A wire network of six cells at flux 2/5 per square

· 1 2 3
4 5 · ·
6 · · ·

Equal digits mark the unit squares of one cell, and thin wires follow the cells' outlines. With f = 2/5 flux quanta per square, bound the lowest eigenvalue λ of (−i d/ds − a)², where a is the vector potential along a wire and junctions are Kirchhoff. In a superconductor, λ sets the Little–Parks shift of Tc.

Bounds are rounded outwards (lower ones down, upper ones up). Percentages come from the printed bounds.

From the picture's lower left corner, the junctions are at A(2, 3), B(3, 3), C(1, 2), D(2, 2), E(3, 2), F(0, 1), G(1, 1). A ring of length P whose flux is δ from an integer costs at least (2πδ/P)². Share out each wire's kinetic energy among rings:

cells enclosed | wires | P | flux | level | share | share×level ≥
1 | AC AD CD | 4 | 2/5 | π²/25 | 1/2 | 0.197
2 | AB AD BE DE | 4 | 2/5 | π²/25 | 1/2 | 0.197
3 | BE BE′ | 4 | 2/5 | π²/25 | 1/2 | 0.197
4 | CF CG FG | 4 | 2/5 | π²/25 | 1/2 | 0.197
5 | CD CG DG | 4 | 2/5 | π²/25 | 1/2 | 0.197
6 | FG FG′ | 4 | 2/5 | π²/25 | 1/2 | 0.197
1, 2, 3, 4, 5, 6 | AB AC BE′ CF DE DG FG′ | 14 | 12/5 | 4π²/1225 | 1/2 | 0.016

No wire's shares may exceed 1 in all, and each wire collects share×level from every ring through it. The phase θ is for later.

wire | cells beside it | ℓ | θ = 2πf∫x dy | share used | cost per probability
AB | 2 | 1 | 0 | 1 | 0.197 + 0.016 = 0.213
AC | 1 | 2 | −4π/5 | 1 | 0.197 + 0.016 = 0.213
AD | 1, 2 | 1 | −8π/5 | 1 | 0.197 + 0.197 = 0.394
BE | 2, 3 | 1 | −12π/5 | 1 | 0.197 + 0.197 = 0.394
BE′ | 3 | 3 | −16π/5 | 1 | 0.197 + 0.016 = 0.213
CD | 1, 5 | 1 | 0 | 1 | 0.197 + 0.197 = 0.394
CF | 4 | 2 | 0 | 1 | 0.197 + 0.016 = 0.213
CG | 4, 5 | 1 | −4π/5 | 1 | 0.197 + 0.197 = 0.394
DE | 2 | 1 | 0 | 1 | 0.197 + 0.016 = 0.213
DG | 5 | 2 | −8π/5 | 1 | 0.197 + 0.016 = 0.213
FG | 4, 6 | 1 | 0 | 1 | 0.197 + 0.197 = 0.394
FG′ | 6 | 3 | 4π/5 | 1 | 0.197 + 0.016 = 0.213

The cheapest wire bounds the whole, so λ ≥ 0.213, set by AB, AC, BE′, CF, DE, DG and FG′. From above, London's trial state has constant modulus. If its phase winds (0, 1, 0, 1, 0, 0) times around the cells, its loop currents 2πj obey Kirchhoff's equations, with lengths as resistances and winding − flux as the source:

4j₁ − j₂ − j₅ = −2/5
−j₁ + 4j₂ − j₃ = 1 − 2/5
−j₂ + 4j₃ = −2/5
4j₄ − j₅ − j₆ = 1 − 2/5
−j₁ − j₄ + 4j₅ = −2/5
−j₄ + 4j₆ = −2/5

Thus j = (−20, 22, −15, 22, −20, −15)/205, and Σj×(right side) = 272/1025. Times 4π², over the total length 19, this gives λ ≤ 0.5514. The windings (0, 1, 0, 0, 1, 0) give the next-lowest value, 0.5766.

Solving on each wire gives an exact count. The levels below k² number Σ⌊kℓ/π⌋ plus the negative pivots of the Hermitian matrix with diagonal Σ cot kℓ and off-diagonals −Σexp(iθ)/sin kℓ.

Here every kℓ is below π, so only the pivots count.

k | pivots, A to G | count
0.6758 | 2.72, 1.06, 2.21, 1.78, 0.565, 0.076, 0.0059 | 0
0.6759 | 2.72, 1.06, 2.21, 1.78, 0.564, 0.073, −0.027 | 1

The count gives 0.45670 ≤ λ ≤ 0.45685. The rings reach 47% of that upper bound, and London's exceeds it by 21%.

The three methods at this and other fields:

flux f | rings' bound, best shares | λ | London's bound | windings
1/12 | 0.0252 | 0.0378 to 0.0379 | 0.0381 | (0, 0, 0, 0, 0, 0)
1/6 | 0.100 | 0.149 to 0.150 | 0.153 | (0, 0, 0, 0, 0, 0)
1/4 | 0.214 | 0.309 to 0.310 | 0.343 | (0, 0, 0, 0, 0, 0)
1/3 | 0.140 | 0.424 to 0.425 | 0.533 | (0, 0, 0, 0, 1, 0)
2/5 | 0.213 | 0.45670 to 0.45685 | 0.552 | (0, 1, 0, 1, 0, 0)
5/12 | 0.239 | 0.465 to 0.466 | 0.562 | (0, 1, 0, 1, 0, 0)
1/2 | 0.308 | 0.482 to 0.483 | 0.557 | (0, 1, 0, 0, 1, 1)